The occupation of 14a in sulfamide from energy bounds alone

Sulfamide, H₄N₂O₂S, has the SMILES NS(N)(=O)=O, whose order numbers its heavy atoms. The conformer taken has these (x, y, z) in Å and their images under (x, y) → (−x, −y): N1 (−1.12, −0.55, 0.53), S2 (0, 0, −0.55), O4 (0.67, −1.06, −1.27), H on N1 (−2.03, −0.62, 0.07), H on N1 (−0.85, −1.44, 0.95). Ĥ is the Coulomb Hamiltonian of 32 electrons (18 more are frozen) in 17 orbitals: 6a² 5b² 7a² 6b² 8a² 7b² 9a² 8b² 10a² 9b² 11a² 10b² 12a² 11b² 13a² 12b² of Hartree–Fock (RHF) in cc-pVDZ, and the lowest of the 8 virtual combinations closest to the STO-3G space. Its rounded integrals define a finite-basis problem, not the continuum one. Energies are in mEh, with totals counted from E(RHF) = −658.402 Eh. The Fock levels are 6a −1485 (40% on S2), 5b −1350, 7a −1244, 6b −1208, 8a −876 (23% on S2), 7b −750, 9a −729 (26% on H), 8b −696, 10a −686, 9b −629, 11a −541, 10b −529, 12a −505, 11b −474, 13a −470, 12b −440 and 14a 383 (37% on S2). Percentages are uncertified weights of orbitals on atoms (all H together) and, below, of vectors in excitations i → a of the RHF determinant (only the largest are listed).

ψ is the lowest of 81 ¹A states (in C₂), and A is the occupation of 14a, the number of electrons in that orbital. Operators are projected on these states. Enclose ⟨A⟩ in ψ from the concavity of the lowest energy of Ĥ + λA, using a sharp floor under the second level and these trial states, found anew at each λ in fixed orbitals: Ritz vectors in the Hartree–Fock determinant's Krylov spaces. Bounds are rounded outwards. Widths are taken from the printed bounds; other table entries, intermediate steps and diagnostics use unrounded values.

As exceptions, the worked example's bounds on ⟨A⟩, its δ, each λ* and ratios quoted in the text come from the printed numbers. The Ritz bound U is rounded up, and Temple's L down.

The RHF value is 0. A's spectrum lies between A₋ = 0 and A₊ = 2. With ψ as a trial state, the lowest ¹A level of Ĥ + λA obeys E₀(λ) ≤ E₀(0) + λ⟨A⟩. So ⟨A⟩ is enclosed by a Ritz bound U ≥ E₀(0) and Temple's L = E − σ²/(β − E) ≤ E₀(±λ), where E and σ are a trial state's mean energy and spread. β is the second level (at λ = 0, 86% 13a → 14a) rounded down, and is proved by an untimed Cholesky factorization after lifting the lowest state. λ is in mEh.

Krylov 4 (4 functions) has U = −8.4284. At λ = 50, L = −8.00961 − 3.5786²/(583 + 8.00961) ≈ −8.0313, so ⟨A⟩ ≥ (−8.0313 + 8.4284)/50 ≈ 0.0079. At λ = −50, L = −8.89738 − 4.6873²/(481 + 8.89738) ≈ −8.9423, so ⟨A⟩ ≤ (−8.4284 + 8.9423)/50 ≈ 0.0103.
λ | E | σ | β | L | ⟨A⟩
−200 | −10.7266 | 7.56 | 327 | −10.8959 | ≤ 0.0124
−100 | −9.4269 | 5.44 | 430 | −9.4942 | ≤ 0.0107
−50 | −8.8974 | 4.69 | 481 | −8.9423 | ≤ 0.0103
−20 | −8.6095 | 4.31 | 511 | −8.6452 | ≤ 0.0109
−10 | −8.5179 | 4.19 | 522 | −8.5510 | ≤ 0.0123
0 | −8.4284 | 4.08 | 532 | −8.4592 | –
10 | −8.3409 | 3.97 | 542 | −8.3696 | ≥ 0.0058
20 | −8.2554 | 3.87 | 552 | −8.2821 | ≥ 0.0073
50 | −8.0096 | 3.58 | 583 | −8.0313 | ≥ 0.0079
100 | −7.6329 | 3.16 | 633 | −7.6486 | ≥ 0.0077
200 | −6.9819 | 2.52 | 735 | −6.9905 | ≥ 0.0071

Summed over excited states, the uncertified curvature −E₀″(0) is χ = 2×0.0290²/1161 (36% 12a 13a → 14a²) + 2×0.0279²/1195 (35% 10b² → 14a²) + 2×0.0370²/1898 (17% 5b 12b → 14a²) + 2×0.0367²/1906 (20% 8a² → 14a²) + … ≈ 2.05×10⁻⁵. If the uncertainty δ = U − L(0) = 0.0308 and χ stayed constant, ±λ would give a width of 2δ/λ + χλ, which is least, 0.0022, at λ* = √(0.0616/(2.05×10⁻⁵)) ≈ 55. Of the actual 0.0024, rounding aside, about 44% comes from curvature, 40% from the errors of L and the rest from the error of U.

For each trial space, trying round λ in a range set by λ*, the excitation gap and A's spread, and with the width in units of 0.00891, the distance from RHF's 0 to the uncertified true 0.00891:
trial | dimension | ms each | δ | λ* | best λ tried | lower | upper | width
RHF | 1 | <0.1 | 33 | 1800 | 2000, −200 | A₋ | 0.27 | 30
Krylov 2 | 2 | 0.2 | 2.4 | 480 | 500, −200 | 0.003 | 0.037 | 3.8
Krylov 4 | 4 | 0.3 | 0.031 | 55 | ±50 | 0.0079 | 0.0103 | 0.27
Krylov 6 | 6 | 0.4 | 0.00058 | 7.5 | ±10 | 0.00875 | 0.00908 | 0.037

From Krylov 4 to Krylov 6, δ shrinks 53-fold and the width 7.3-fold. The largest changes of occupation from RHF are 14a +0.009 (uncertified).